(s + p)⊗t₁ᵤ pseudo-Jahn–Teller model with anharmonicity: lowest level of a sector

A level |s⟩ (σz = −1) and three degenerate levels |i⟩ (σz = +1) are mixed by three degenerate vibrations aᵢ. Their number of quanta, N = Σaᵢ†aᵢ, has no cut-off, and in units of one quantum
H = N + 0.1σz + 0.05N(N − 1) + 0.2Σᵢ(|s⟩⟨i| + |i⟩⟨s|)(aᵢ + aᵢ†).
Enclose the lowest energy E among the states that H connects to |s⟩ with no quanta.

Bounds are rounded outwards (lower ones down, upper ones up). Gaps, misses and percentage errors come from the printed numbers.

Rotations and reflections leave one state for each N: (Σaᵢ†²)ʲ on the starting state for N = 2j, and Σaᵢ†|i⟩⟨s| on that for N = 2j+1. Raising an |s⟩ state gives Σaᵢaᵢ† = N + 3 as the squared norm, and lowering it gives N. In this chain d(n) = ⟨n|H|n⟩ and β(n) = ⟨n−1|H|n⟩², counting sites from 0.
d(2j) = 2j − 0.1 + 0.05(2j)(2j−1) = 0.2j² + 1.9j − 0.1, β(2j) = 0.04(2j).
d(2j+1) = (2j+1) + 0.1 + 0.05(2j+1)(2j) = 0.2j² + 2.1j + 1.1, β(2j+1) = 0.04(2j+3).
Thus d = −0.1, 1.1, 2, 3.4, 4.5, 6.1, 7.4, 9.2, … and β = 0, 0.12, 0.08, 0.2, 0.16, 0.28, 0.24, 0.36, ….

For any weight q > 0, a link can lower the energy by at most qψ(n)² + (β/q)ψ(n−1)², by a completed square. So H ≥ diag R, with R(n) = d(n) − q(n) − β(n+1)/q(n+1) and q(0) = 0. The weights q(2j) = 0.4(2j) and q(2j+1) = 0.4(2j+3) give
R(2j) = 0.2j² + 1.9j − 0.1 − 0.4(2j) − 0.1 = 0.2j² + 1.1j − 0.2,
R(2j+1) = 0.2j² + 2.1j + 1.1 − 0.4(2j+3) − 0.1 = 0.2j² + 1.3j − 0.2.
So R = −0.2, −0.2, 1.1, 1.3, 2.8, … and E ≥ R(0) = −0.2.

Now keep sites 0 to 3 exact. For the tail, q(2j) = 0.64(2j) and q(2j+1) = 0.64(2j+3) give
R(2j) = 0.2j² + 1.9j − 0.1 − 0.64(2j) − 0.0625 = 0.2j² + 0.62j − 0.1625,
R(2j+1) = 0.2j² + 2.1j + 1.1 − 0.64(2j+3) − 0.0625 = 0.2j² + 0.82j − 0.8825.
Beyond site 3, R(n) ≥ R(5) = 1.5575 ≥ x = −0.1955, so there the pivots of H − x, eliminated inwards by p(n) = d(n) − x − β(n+1)/p(n+1), are at least q(n). From q(4) = 2.56, rounding down:
p(3): 3.5955 − 0.16/2.56 → 3.533
p(2): 2.1955 − 0.2/3.533 → 2.1388
p(1): 1.2955 − 0.08/2.1388 → 1.258
p(0): 0.0955 − 0.12/1.258 → 0.0001
All are positive, so E ≥ −0.1955. The state ψ = (50, −14, 2) has Σψ² = 2700 and Σdψ² = −250 + 215.6 + 8 = −26.4, and the links subtract 2(700√0.12 + 28√0.08) ≥ 500.81, so ⟨H⟩ ≤ (−26.4 − 500.81)/2700 ≤ −0.1952.

The coupling lowers the level by S = d(0) − E ≈ 0.0954. Each row is a separate certificate, whose pivots keep more digits than the worked ones.
last site kept | lower (pivots) | upper (chain cut there) | gap/S | time
1 | −0.1972 | −0.1928 | 0.046 | 4 ms
2 | −0.195398 | −0.195322 | 8.0e-4 | 4 ms
3 | −0.1953906 | −0.1953893 | 1.4e-5 | 3 ms
4 | −0.1953900172 | −0.1953900082 | 9.4e-8 | 3 ms

The bound −0.2 misses by 4.8% of S, of which 35% is ⟨R⟩ − R(0) and 65% the dropped squares. Uncertified, ⟨N⟩ ≈ 0.0729 and ⟨σz⟩ ≈ −0.859.

Second-order perturbation theory about site 0 gives −0.1 − 0.12/1.2 ≈ −0.20000, which is too low by 4.8% of S. Fourth order adds (0.12/1.2²)(0.12/1.2 − 0.08/2.1) ≈ 0.00516, and the sum, −0.19484, is too high by 0.58% of S.

With the couplings scaled by λ, new round weights, and the miss and S taken from each row's upper bound:
λ | bound from the least R | E | its miss/S
0.25 | −0.1062500 | [−0.1062301, −0.1062300] | 0.32%
0.5 | −0.125000 | [−0.124688, −0.124687] | 1.3%
1.5 | −0.3250 | [−0.3043, −0.3042] | 10%
2 | −0.5000 | [−0.4431, −0.4430] | 17%
3 | −0.8200 | [−0.7855, −0.7854] | 5.0%